Anticommuting sets for the XY model on a star with three arms

Each site has a spin ½ with Pauli matrices X, Y, Z, and a string is a product of these. Enclose the lowest eigenvalue E₀ of
  (a) H = −2X₁X₂ − 4X₁X₃ − 2X₁X₄ − 3Y₁Y₂ − Y₁Y₃ − 3Y₁Y₄
  (b) H = −2X₁X₂ − 2X₁X₃ − X₁X₄ − 3Y₁Y₂ − 3Y₁Y₃ − Y₁Y₄

Bounds are rounded outwards (lower ones down, upper ones up). Percentages come from the rounded numbers as printed.

(a) Giving each term its own lowest eigenvalue, E₀ ≥ −15. These terms anticommute:
  X₁X₂ with Y₁Y₃, Y₁Y₄
  X₁X₃ with Y₁Y₂, Y₁Y₄
  X₁X₄ with Y₁Y₂, Y₁Y₃
A sum Σ aP of mutually anticommuting strings squares to Σ a², so it is at least −√(Σ a²). Splitting the terms into such groups,
  −2X₁X₂ − Y₁Y₃ ≥ −√(4 + 1) = −√5
  −3Y₁Y₂ − 2X₁X₄ ≥ −√(9 + 4) = −√13
  −4X₁X₃ − 3Y₁Y₄ ≥ −√(16 + 9) = −5
and E₀ ≥ −5 − √5 − √13 ≥ −10.8417.

Putting a = ⟨P⟩ gives Σ⟨P⟩² ≤ 1 on any such set. These inequalities can be added with weights, even where the sets overlap. The weighted sets
  4 × {X₁X₃, Y₁Y₂}
  1 × {X₁X₄, Y₁Y₂}
  2 × {X₁X₄, Y₁Y₃}
  3 × {X₁X₂, Y₁Y₄}
  2 × {X₁X₃, Y₁Y₄}
add up to 3⟨X₁X₂⟩² + 6⟨X₁X₃⟩² + 3⟨X₁X₄⟩² + 5⟨Y₁Y₂⟩² + 2⟨Y₁Y₃⟩² + 5⟨Y₁Y₄⟩² ≤ 12. By Cauchy–Schwarz, with each squared coupling divided by its coefficient in that sum,
  ⟨H⟩² ≤ 12·(4/3 + 16/6 + 4/3 + 9/5 + 1/2 + 9/5) = 566/5,
so E₀ ≥ −10.6396.

For an upper bound, take these blocks side by side (unnormalized, with Z = 1 on ↑):
  2|↑↑↑⟩ − 6|↑↑↓⟩ − 6|↑↓↑⟩ + 7|↑↓↓⟩ − 7|↓↑↑⟩ + 6|↓↑↓⟩ + 6|↓↓↑⟩ − 2|↓↓↓⟩ on sites 1, 2 and 4, with ⟨X₁⟩ = −4/5, ⟨Y₁⟩ = 0, ⟨X₁X₂⟩ = ⟨X₁X₄⟩ = 108/125, ⟨Y₁Y₂⟩ = ⟨Y₁Y₄⟩ = 12/25
  |↑⟩ − |↓⟩ on site 3, with ⟨X₃⟩ = −1, ⟨Y₃⟩ = 0
A term's mean is the product of its parts' means in the blocks. This gives ⟨H⟩ = −2·(108/125) − 4·(−4/5)·(−1) − 2·(108/125) − 3·(12/25) − 3·(12/25) = −9.536.

Hence −10.6396 ≤ E₀ ≤ −9.536, a gap of 12% of the trial energy's depth below the spectrum's mean (at 0). Numerically (uncertified) E₀ ≈ −10.0357, so the lower bound has 55% of the slack. In the numerical ground state the sets have Σ⟨P⟩² ≈ 0.88, 0.91, 0.88, 0.91, 0.88. Equality in the bound would need, among other things, ⟨Y₁Y₂⟩ ≈ 0.68, ⟨Y₁Y₄⟩ ≈ 0.68 and ⟨X₁X₃⟩ ≈ 0.75, where that state has 0.60, 0.60 and 0.72.

(b) Term by term, E₀ ≥ −12. Grouping the terms,
  −2X₁X₂ − 3Y₁Y₃ ≥ −√(4 + 9) = −√13
  −3Y₁Y₂ − X₁X₄ ≥ −√(9 + 1) = −√10
  −2X₁X₃ − Y₁Y₄ ≥ −√(4 + 1) = −√5
and E₀ ≥ −√5 − √10 − √13 ≥ −9.0039.

The weighted sets
  11 × {X₁X₃, Y₁Y₂}
  7 × {X₁X₂, Y₁Y₃}
  1 × {X₁X₄, Y₁Y₂}
  5 × {X₁X₄, Y₁Y₃}
  4 × {X₁X₂, Y₁Y₄}
add up to 11⟨X₁X₂⟩² + 11⟨X₁X₃⟩² + 6⟨X₁X₄⟩² + 12⟨Y₁Y₂⟩² + 12⟨Y₁Y₃⟩² + 4⟨Y₁Y₄⟩² ≤ 28. By Cauchy–Schwarz,
  ⟨H⟩² ≤ 28·(4/11 + 4/11 + 1/6 + 9/12 + 9/12 + 1/4) = 2443/33,
so E₀ ≥ −8.6041.

For an upper bound, start from the uniform mixture with Y₁Y₂ = Y₁Y₃ = Y₁Y₄ = 1. With c = cos θ and s = sin θ, U = exp(iθG/2) has U†PU = cP + i·sPG if P anticommutes with G. Apply U in turn for
  G = Z₁X₂Y₃, c₁ = 15/17, s₁ = 8/17
  G = Z₁Y₂X₃, c₂ = 15/17, s₂ = 8/17
Only products of the fixed strings have nonzero means in the starting state, so ⟨X₁X₂⟩ = s₁ = 8/17, ⟨X₁X₃⟩ = s₂ = 8/17, ⟨X₁X₄⟩ = 0, ⟨Y₁Y₂⟩ = c₂ = 15/17, ⟨Y₁Y₃⟩ = c₁ = 15/17, ⟨Y₁Y₄⟩ = c₁c₂ = 225/289. This gives ⟨H⟩ = −2·(8/17) − 2·(8/17) − 3·(15/17) − 3·(15/17) − 225/289 = −2299/289 ≤ −7.9550.

Hence −8.6041 ≤ E₀ ≤ −7.9550, a gap of 8.2% of the trial energy's depth below the spectrum's mean (at 0). Numerically E₀ ≈ −8.2801, so the upper bound has 50% of the slack. In the ground state the sets have Σ⟨P⟩² ≈ 0.98, 0.98, 0.84, 0.84, 0.84. Equality in the bound would need, among other things, ⟨X₁X₄⟩ ≈ 0.54, ⟨X₁X₂⟩ ≈ 0.59 and ⟨X₁X₃⟩ ≈ 0.59, where that state has 0.40, 0.55 and 0.55.